Heisenberg triangular-lattice fragment of five spins with a staggered mode

With Pauli matrices X, Y, Z, and no cut-off on the quanta, whose energy is the unit,
H = h + a†a + gV(a + a†), g = 0.4,
h = 0.25(X₁ + X₂ + X₃ + X₄ + X₅) + X₁X₂ + Y₁Y₂ + Z₁Z₂ + X₁X₃ + Y₁Y₃ + Z₁Z₃ + X₂X₃ + Y₂Y₃ + Z₂Z₃ + X₃X₄ + Y₃Y₄ + Z₃Z₄ + X₃X₅ + Y₃Y₅ + Z₃Z₅ + X₄X₅ + Y₄Y₅ + Z₄Z₅,
V = Z₁ − Z₂ − Z₃ + Z₄ + Z₅.
Enclose the lowest energy E.

Bounds, which may include a small safety margin, are rounded outwards (lower ones down, upper ones up). Gaps come from the printed numbers.

h has the lowest level −6.250. With |A|² = A†A, dropping |a + gV|² leaves h − 0.16V² ≥ −8.481, where
V² = 5 − 2(Z₁Z₂ + Z₁Z₃ − Z₁Z₄ − Z₁Z₅ − Z₂Z₃ + Z₂Z₄ + Z₂Z₅ + Z₃Z₄ + Z₃Z₅ − Z₄Z₅).
The bound ignores the commutators
C = [h, V] = −0.5i(Y₁ − Y₂ − Y₃ + Y₄ + Y₅) + 4i(X₁Y₂ − Y₁X₂ + X₁Y₃ − Y₁X₃ − X₃Y₄ + Y₃X₄ − X₃Y₅ + Y₃X₅),
D = [V, C] = −X₁ − X₂ − X₃ − X₄ − X₅ − 16(X₁X₂ + Y₁Y₂ + X₁X₃ + Y₁Y₃ + X₃X₄ + Y₃Y₄ + X₃X₅ + Y₃Y₅),
C†C = 129.25 + 8X₁ + 4(X₂ + X₄ + X₅) + 12X₃ − 0.5(Y₁Y₂ + Y₁Y₃ + Y₂Y₄ + Y₂Y₅ + Y₃Y₄ + Y₃Y₅) − 32(Z₁Z₂ + Z₁Z₃ − X₁X₄ − X₁X₅ − X₂X₃ + Z₃Z₄ + Z₃Z₅ − X₄X₅) + 32.5(Y₁Y₄ + Y₁Y₅ + Y₂Y₃ + Y₄Y₅) + 8(X₁Y₂Y₃ + Y₁X₃Y₄ + Y₁X₃Y₅ + X₃Y₄Y₅) − 4(Y₁X₂Y₃ + Y₁Y₂X₃ + X₁Y₂Y₄ − Y₁X₂Y₄ + X₁Y₂Y₅ − Y₁X₂Y₅ + X₁Y₃Y₄ + Y₁Y₃X₄ + X₁Y₃Y₅ + Y₁Y₃X₅ + Y₂X₃Y₄ − Y₂Y₃X₄ + Y₂X₃Y₅ − Y₂Y₃X₅ + Y₃X₄Y₅ + Y₃Y₄X₅) − 32(X₁Y₂X₃Y₄ − X₁Y₂Y₃X₄ − Y₁X₂X₃Y₄ + Y₁X₂Y₃X₄ + X₁Y₂X₃Y₅ − X₁Y₂Y₃X₅ − Y₁X₂X₃Y₅ + Y₁X₂Y₃X₅).

Eigenstates have ⟨[H, Va]⟩ = ⟨(C − V)a − gV²⟩ = 0. Adding cg times this and its adjoint turns the square into |a + g(1 − c)V − gcC|², and leaves h − g²[(1 + c²)V² − c(1 − c)D + c²C†C]. Its lowest level, a lower bound on E for any c, is at least −8.214 at c = 0.03, −8.088 at 0.05, −7.961 at 0.1, −8.132 at 0.15 and −8.855 at 0.2 (near the best of eleven values tried, 10 ms in all). For c = 0.1 the operator is
h − 0.1616V² + 0.0144D − 0.0016C†C.

The adiabatic bound works with the coordinate q = (a + a†)/2 instead. The zero-point energy of an oscillator of frequency κ gives a†a ≥ (1 − κ²)q² − (1 − κ)/2, and what is left can be minimized at each q. The lowest level of h + 0.8qV is concave in q, so it lies above its chords, and its slope is at most 4 in size. At q = 0, ±0.4, …, ±2.4 it is at least −6.251, −6.791, −7.789, −8.976, −10.274, −11.644, −13.064. With κ = 0.1 the worst piece is −4.794 − 3.425q + 0.99q² − 0.45, at q ≈ 1.730, so E ≥ −8.207. A finer and wider grid gives −8.200 at κ = 0.1, and a coherent state at q = 1.7 gives E ≤ −7.720.

Ritz gives −6.760 with 1 quantum, −7.098 with 2, −7.523 with 4, −7.761 with 8 and −7.7757277 with 16. From below, E ≥ x if every 32×32 pivot Fₙ = h + n − x − (n + 1)g²VFₙ₊₁⁻¹V is positive, where a completed square shows Fₙ ≥ n/2 for large n. With that and Ritz at 31 quanta, E is in [−7.7757285, −7.7757284] (0.1 s). Relative to the shift from h's level (≈ 1.53) the gaps are 46% (square), 12% (commutator) and 28% (adiabatic).

uncertified means | h | V² | D | C†C
lowest level at c = 0 | −5.70 | 17.36 | 65.31 | 203.30
at c = 0.1 | −5.29 | 19.39 | 56.43 | 215.32
Ritz state, with ⟨a†a⟩ ≈ 2.7 | −4.92 | 20.13 | 51.26 | 247.85

As g varies, with the lower bounds on the left:
g | square | commutator (c) | adiabatic (κ) | E | coherent state
0.1 | −6.356 | −6.311 (0.1) | −6.329 (0.85) | [−6.287, −6.286] | −6.249
0.2 | −6.699 | −6.520 (0.1) | −6.571 (0.5) | [−6.420, −6.419] | −6.261
0.3 | −7.364 | −6.988 (0.1) | −7.097 (0.2) | [−6.786, −6.785] | −6.650
0.4 | −8.481 | −7.961 (0.1) | −8.200 (0.1) | [−7.776, −7.775] | −7.720
0.6 | −12.487 | −12.037 (0.05) | −12.437 (0.05) | [−11.959, −11.958] | −11.940
0.8 | −18.931 | −18.621 (0.03) | −19.076 (0) | [−18.583, −18.582] | −18.571